Boundary terms in a cluster bound for the Hubbard model of poly(3,4-thienylene)

An infinite chain of C4H2S units is modelled by one π orbital on each of the sites A, B, C, D (carbon); E (sulfur). Each cell's bonds, with the far end's cell offset in brackets, are of four types:
  α: A–B, C–D, with t = 2.6
  β: B–C, with t = 2.2
  γ: C–B(1), with t = 2.2
  δ: A–E, D–E, with t = 1.7
Coordination numbers are 2 for A, D and E, and 3 for B and C.

  H = −Σ_bonds t T_ij + Σ_sites (U/2) q_i²,

with T_ij = Σ_σ (c†_iσ c_jσ + h.c.) and q_i = n_i − Z_i. Here U = 4; Z = 1 on A, B, C and D; Z = 2 on E. Energies are in eV. There are n = 6/5 electrons per site, or 6 per cell, and e is the ground-state energy per site.

Take the clusters I = B0 C0 D0 B1 and II = A0 B0 C0 E0, with sites numbered 1 to 4 in that order. Sites are named by position, so B1 is site B of cell 1. Which equalities between the means of equivalent operators raise their lower bound on e most, once the weights of H's own terms are optimized?

Bounds are rounded outwards (lower ones down, upper ones up). Gaps and percentages come from the printed numbers.

Averaging a ground state over the lattice's symmetries keeps its energy and gives equivalent terms equal means. The equivalent sites are A ~ D and B ~ C. So if a cluster operator h has the same total coefficient, for each type of term, as one cell of H − μ Σ q_i, then 5e = ⟨h⟩, which is at least the lowest level λ of h over all sectors of particle number and Sᶻ. Each bound has its own best μ, and a cluster's means refer to a mixture of the lowest states of h with the right density. Cluster I has the bonds α 23, β 12, γ 24. Cluster II has the bonds α 12, β 23, δ 14. Equal weights on all their symmetric copies give
  h on I = −2.6 T_23 − 1.1 T_12 − 2.2 T_24 + 2 q_3² + 0.8(q_1² + q_2² + q_4²) − μ[q_3 + 0.4(q_1 + q_2 + q_4)],
  h on II = −2.6 T_12 − 1.1 T_23 − 3.4 T_14 + 2(q_1² + q_4²) + 0.8(q_2² + q_3²) − μ[(q_1 + q_4) + 0.4(q_2 + q_3)],
and, adding the two λ, e ≥ −2.4411 at μ ≈ 1.10. The largest sector has 36 states. Some of the means that should agree are (uncertified)
  q_3² in I 0.334, q_1² in II 0.416;
  q_1² in I 0.074, q_2² in I 0.445, q_4² in I 0.360, q_2² in II 0.456, q_3² in II 0.166;
  T_23 in I 1.362, T_12 in II 1.528;
  T_12 in I 0.581, T_23 in II 0.813;
  q_3 in I 0.148, q_1 in II −0.011;
  q_1 in I −0.001, q_2 in I −0.004, q_4 in I 0.118, q_2 in II 0.207, q_3 in II 0.116.
The optimized weights, at μ = 0.94, round to
  h on I = −3.41 T_23 − 1.75 T_12 − 2.2 T_24 + 0.94 q_3² + 3.47 q_2² − 0.36 q_3 − 1.92 q_2.
  h on II = −1.79 T_12 − 0.45 T_23 − 3.4 T_14 + 3.06 q_1² + 0.55 q_2² − 0.02 q_3² + 2 q_4² − 1.52 q_1 + 0.16 q_2 − 0.12 q_3 − 0.94 q_4.
With 0, 1, 2, … electrons the lowest levels are about 6.69, −1.39, −6.74, −7.051, −7.053, −7.053, −7.053, −3.28, 2.13 on I; 14.95, 5.47, −2.04, −3.45, −4.371, −4.373, −4.373, −2.02, 2.11 on II. The proved minima give e ≥ [−7.0526 − 4.3729]/5 = −2.2851. A separate certificate, not shown, has less rounded coefficients, and its own minima over all particle numbers give −2.2848.

Upper bounds come from trial states. Uncorrelated sites, filled at random so as to minimize just the on-site terms, have energy 0. A Hartree–Fock state with no appreciable local spins and about equal densities on equivalent sites gives e ≤ −1.9521. Matrix-product states of bond dimension 16, 40 and 100 give e ≤ −2.0432, −2.0475 and −2.0478. A gap is the distance from a lower bound to −2.0478, relative to the energy 2.0478 gained over the uncorrelated sites.

If operators F and G are equivalent in the lattice, a multiple of F − G may be added to h, and the best one forces ⟨F⟩ = ⟨G⟩. We write S_i for the spin at i, X_ij = Σ_σ (c†_iσ c_jσ + h.c.)(n_i,−σ − ½), Y_ij = Σ_σ (c†_iσ c_jσ + h.c.)(n_i,−σ − n_j,−σ)², S_ij = ½ c†_i σ c_j + h.c. (σ being the Pauli matrices) and R_kij = c†_k↑ c†_k↓ (c_i↓ c_j↑ + c_j↓ c_i↑) + h.c. For the five types of operator whose means disagree most, among simple ones on up to three orbitals, imposing just the most violated relation gives
  T_34 in II − T_24 in II, with mean 0.535: e ≥ −2.2253;
  T_13 in II − T_13 in I, with mean 0.342: e ≥ −2.2737;
  Y_34 in II − Y_24 in II, with mean 0.281: e ≥ −2.2586;
  q_2² T_34 in II − q_3² T_24 in II, with mean 0.221: e ≥ −2.2604;
  X_43 in II − X_42 in II, with mean 0.188: e ≥ −2.2576.
Each step below makes such trials and keeps the best, reoptimizing all coefficients. An arrow is a translation, and ~ another symmetry.
step | F | G | their sites | ⟨F⟩, ⟨G⟩ before | both after | lower bound | its rise as a share of the starting gap
1 | T_34 in II | T_24 in II | C0 E0 ~ B0 E0 | −0.271, −0.806 | −0.580 | −2.2253 | 25%
2 | T_13 in II | T_13 in I | A0 C0 ~ B0 D0 | 0.134, −0.208 | 0.040 | −2.2152 | 4.3%
3 | X_31 in I | X_13 in II | D0 B0 ~ A0 C0 | 0.122, −0.009 | 0.019 | −2.2080 | 3.0%
4 | X_32 in I | X_12 in II | D0 C0 ~ A0 B0 | 0.057, −0.025 | 0.040 | −2.1971 | 4.6%
5 | Y_34 in II | Y_24 in II | C0 E0 ~ B0 E0 | −0.153, −0.227 | −0.222 | −2.1962 | 0.4%
6 | R_123 in II | R_312 in I | A0 B0 C0 ~ D0 B0 C0 | 0.024, −0.028 | −0.014 | −2.1943 | 0.8%
7 | X_24 in I | X_42 in I | C0 B1 ~ B1 C0 | 0.079, 0.032 | 0.064 | −2.1925 | 0.8%
8 | S_3·S_12 in I | S_1·S_23 in II | D0 B0 C0 ~ A0 B0 C0 | 0.014, −0.031 | 0.008 | −2.1912 | 0.5%
9 | R_213 in II | R_213 in I | B0 A0 C0 ~ C0 B0 D0 | 0.302, 0.246 | 0.247 | −2.1903 | 0.4%
10 | Y_12 in II | Y_23 in I | A0 B0 ~ C0 D0 | 1.182, 1.127 | 1.134 | −2.1888 | 0.6%
11 | q_3 q_4² in II | q_2 q_4² in II | C0 E0 ~ B0 E0 | 0.135, 0.101 | 0.114 | −2.1886 | 0.1%
12 | X_42 in II | X_43 in II | E0 B0 ~ E0 C0 | −0.182, −0.202 | −0.191 | −2.1883 | 0.1%

At step 4 the largest mismatch, 0.130 between Y_23 in II and Y_12 in I, would have gained 0.0004, against 0.0109 for the one kept.

Optimizing the weights of H's terms imposes 12 relations and gives −2.2848. Whole families, with P_ij = c†_i↑ c†_i↓ c_j↓ c_j↑ + h.c., add to that:
family | more relations | lower bound | share of that gap closed
+ T_ij | 2 | −2.2152 | 29%
+ X_ij | 10 | −2.2492 | 15%
+ q_k² T_ij | 4 | −2.2517 | 14%
+ Y_ij | 4 | −2.2546 | 13%
+ S_k·S_ij | 4 | −2.2627 | 9.3%
+ S_i·S_j | 4 | −2.2650 | 8.4%
+ R_kij | 4 | −2.2656 | 8.1%
+ P_ij | 4 | −2.2704 | 6.1%
+ q_k T_ij | 4 | −2.2711 | 5.8%
+ q_i q_j² | 10 | −2.2759 | 3.8%
+ q_i q_j | 4 | −2.2784 | 2.7%
+ q_k S_i·S_j | 4 | −2.2812 | 1.5%
+ q_k² S_i·S_j | 4 | −2.2822 | 1.1%
+ q_k q_i q_j | 1 | −2.2831 | 0.7%
+ q_i² q_j² | 4 | −2.2834 | 0.6%
+ the families on up to two orbitals together | 42 | −2.1871 | 41%
+ the families on up to three orbitals together | 67 | −2.1822 | 43%
The first eight families' largest mismatches at the optimized weights are T_34 in II −0.271 against T_24 in II −0.806; X_43 in II −0.102 against X_42 in II −0.290; q_2² T_34 in II −0.069 against q_3² T_24 in II −0.290; Y_34 in II −0.078 against Y_24 in II −0.359; S_3·S_12 in I 0.067 against S_1·S_23 in II −0.066; S_3·S_4 in II 0.002 against S_2·S_4 in II −0.064; R_324 in II −0.022 against R_234 in II −0.162; P_24 in II 0.044 against P_34 in II −0.001.
The last row took 1 s from a warm start, and the twelve chosen relations reach 94% of its gain over their starting point.

The gap 0.1344 of the best bound splits among the terms of H by the difference of their uncertified means:
term | coefficient per site | mean in the bound | in the best trial state | part of the gap
q_i² on A and D | 0.8 | 0.37461 | 0.37407 | −0.0004
q_i² on B and C | 0.8 | 0.41200 | 0.40311 | −0.0071
q_i² on E | 0.4 | 0.40415 | 0.29097 | −0.0453
T_ij on α bonds | −1.04 | 1.45203 | 1.51602 | −0.0665
T_ij on β bonds | −0.44 | 0.78552 | 0.84920 | −0.0280
T_ij on γ bonds | −0.44 | 0.97007 | 0.64780 | 0.1418
T_ij on δ bonds | −0.68 | 1.01548 | 0.80971 | 0.1399

Result: −2.1822 ≤ e ≤ −2.0478 eV, a gap of 6.6%. The lower bound comes from adding the families on up to three orbitals together, by a separate certificate that is not shown. The best mean-field energy found, −1.9521, is too high by 0.0957 to 0.2301.